Exactly solvable pieces for the spin-3/2 Heisenberg model on a bond-depleted simple cubic lattice, J = (1, 1, 1, 1)

Spins 3/2 sit on an infinite simple cubic lattice with 2/9 of its bonds removed. Its 3D cell has six sites (A1 to A4, B1, B2), and A2(−1,0,0) is A2 shifted by (−1,0,0) cells. Each cell's 14 bonds form four symmetry classes:
class 1, J₁ = 1: A1–A2, A1–A2(−1,0,0), A3–A4, A3–A4(1,0,0) (making chains)
class 2, J₂ = 1: A1–B1(−1,0,1), A2–B1, A3–B2(1,0,0), A4–B2(0,0,1) (making three-site paths)
class 3, J₃ = 1: A1–A4, A1–A4(0,−1,0), A2–A3, A2–A3(0,−1,0) (making chains)
class 4, J₄ = 1: B1–B2, B1–B2(0,−1,0) (making chains)
H = Σ J Sᵢ·Sⱼ counts each bond once, with ħ = 1. Bound the ground-state energy per site, e.

Decimal bounds are rounded outwards (lower ones down, upper ones up). Gaps and percentages come from the printed numbers.

Let cₖ be the mean of ⟨S·S⟩ over class k. The classes have 2/3, 2/3, 2/3 and 1/3 bonds per site, so e = (2/3)c₁ + (2/3)c₂ + (2/3)c₃ + (1/3)c₄. An operator inequality on a small piece, averaged over its symmetry copies, constrains c₁, c₂, c₃ and c₄ in any state. Minimizing e under such constraints gives a lower bound. A piece's sites are numbered as listed, and a sum of spins shares its letter with its quantum number.

Single bonds allow −15/4 ≤ c₁, c₂, c₃, c₄ ≤ 9/4, so e ≥ −35/4, with the optimum c = (−15/4, −15/4, −15/4, −15/4).

Stars.
(a) On the four-arm star {B1, A2, B2, B2(0,−1,0), A1(1,0,−1)}, K = S₂+S₃+S₄+S₅ and T = S₁+K give S₁·K = (1/2)T(T+1) − (1/2)K(K+1) − 15/8, with minimum −21/2 at (K, T) = (6, 9/2) (next −9 at (5, 7/2), then −15/2 at (4, 5/2)). Its bonds 1–2, 1–5 (class 2) and 1–3, 1–4 (class 4) give 2c₂ + 2c₄ ≥ −21/2, which the last optimum's −15 violates.
(b) On the five-arm star {A1, A2, A4, A2(−1,0,0), A4(0,−1,0), B1(−1,0,1)}, K = S₂+…+S₆ and T = S₁+K give S₁·K = (1/2)T(T+1) − (1/2)K(K+1) − 15/8, with minimum −51/4 at (K, T) = (15/2, 6) (next −45/4 at (13/2, 5), then −39/4 at (11/2, 4)). Its bonds 1–2, 1–4 (class 1), 1–6 (class 2) and 1–3, 1–5 (class 3) give 2c₁ + c₂ + 2c₃ ≥ −51/4, which the last optimum's −75/4 violates.
By (a) and (b), e = (1/6)(2c₂ + 2c₄) + (1/3)(2c₁ + c₂ + 2c₃) ≥ −7/4 − 17/4 = −6, now at c = (−9/4, −3, −21/8, −9/4).

Complete multipartite pieces.
(c) On the square {A1, A3, A2, A4} (opposite corners first), K = S₁+S₂, L = S₃+S₄ and T = K+L give K·L = (1/2)T(T+1) − (1/2)L(L+1) − (1/2)K(K+1), with minimum −12 at (K, L, T) = (3, 3, 0) (next −11 at (3, 3, 1)). Its bonds 1–3, 2–4 (class 1) and 1–4, 2–3 (class 3) give 2c₁ + 2c₃ ≥ −12, which the last optimum's −39/4 satisfies.
They gain nothing, as c = (−9/4, −3, −21/8, −9/4) still satisfies the one inequality kept for these pieces.

Trial states give upper bounds.
Put A2, A4 and B2 down and A1, A3 and B1 up, reversing with each step along the third axis. Then 4 of 4, 4 of 4, 4 of 4 and 2 of 2 bonds are antiparallel, so c = (−9/4, −9/4, −9/4, −9/4) and e ≤ −21/4 = −5.25.
On each antiparallel bond, with i up and j down, now apply exp(−2iθ SˣᵢSʸⱼ), and write s = sin θ, u = cos θ. These gates commute, and a partner of spin S shortens a site's mean spin by u^(2S). Summing 2S over a site's partners gives m = 15 (A1, A2, A3, A4) and 12 (B1, B2). With g = uᵐ⁻¹, a gated bond's ⟨S·S⟩ is multiplied by gᵢgⱼ + s(gᵢ + gⱼ):
  c₁ = −(9/4)u²⁸ − (9/2)su¹⁴
  c₂ = −(9/4)u²⁵ − (9/4)su¹¹ − (9/4)su¹⁴
  c₃ = −(9/4)u²⁸ − (9/2)su¹⁴
  c₄ = −(9/4)u²² − (9/2)su¹¹
At s = 0.07, c ≈ (−2.4048, −2.4215, −2.4048, −2.4383) and e ≤ −5.6335.

Each row keeps the pieces above it, except in the last column. Gaps run from the exact fractions above to the −5.6335 of the gated state, relative to its magnitude.
pieces added | inequalities kept for these pieces (the strongest for each left side) | e ≥ | gap | e ≥ from these and single bonds
single bonds | 8 | −8.7500 | 55% | −8.7500
stars | 18 | −6.0000 | 6.5% | −6.0000
complete multipartite pieces | 1 | −6.0000 | 6.5% | −7.7500
The last column also rests on:
  for complete multipartite pieces, e = (2/3)c₂ + (1/3)c₄ + (1/3)(2c₁ + 2c₃) ≥ −5/2 − 5/4 − 4 = −31/4
Of the inequalities kept in all rows together, 16 aren't printed above, as no bound in the table needs them.

So −6.0000 ≤ e ≤ −5.6335. The gated state leaves slack 0.7804 in (a) and 0.7093 in (b). Multiplied by 1/6 and 1/3, that is 35% and 65% of the gap of 0.3665. With e ≤ −5.6335, the inequalities above force c₁ ≤ −0.200; c₂ ≤ −0.575; c₃ ≤ −0.200; c₄ ≤ −0.400.

Varying J₂ alone also uses:
  2c₂ ≥ −6, from equal weights on the two-arm star {B1, A2, A1(1,0,−1)}
  2c₄ ≥ −6, from equal weights on the two-arm star {B1, B2, B2(0,−1,0)}
  2c₁ + 2c₃ ≥ −21/2, from equal weights on the four-arm star {A1, A2, A4, A2(−1,0,0), A4(0,−1,0)}
The bound is then a broken line:
J₂ | optimal c | e ≥
0 to 1 | (−9/4, −9/4, −3, −3) | −9/2 − (3/2)J₂
1 to 2 | (−9/4, −3, −21/8, −9/4) | −4 − 2J₂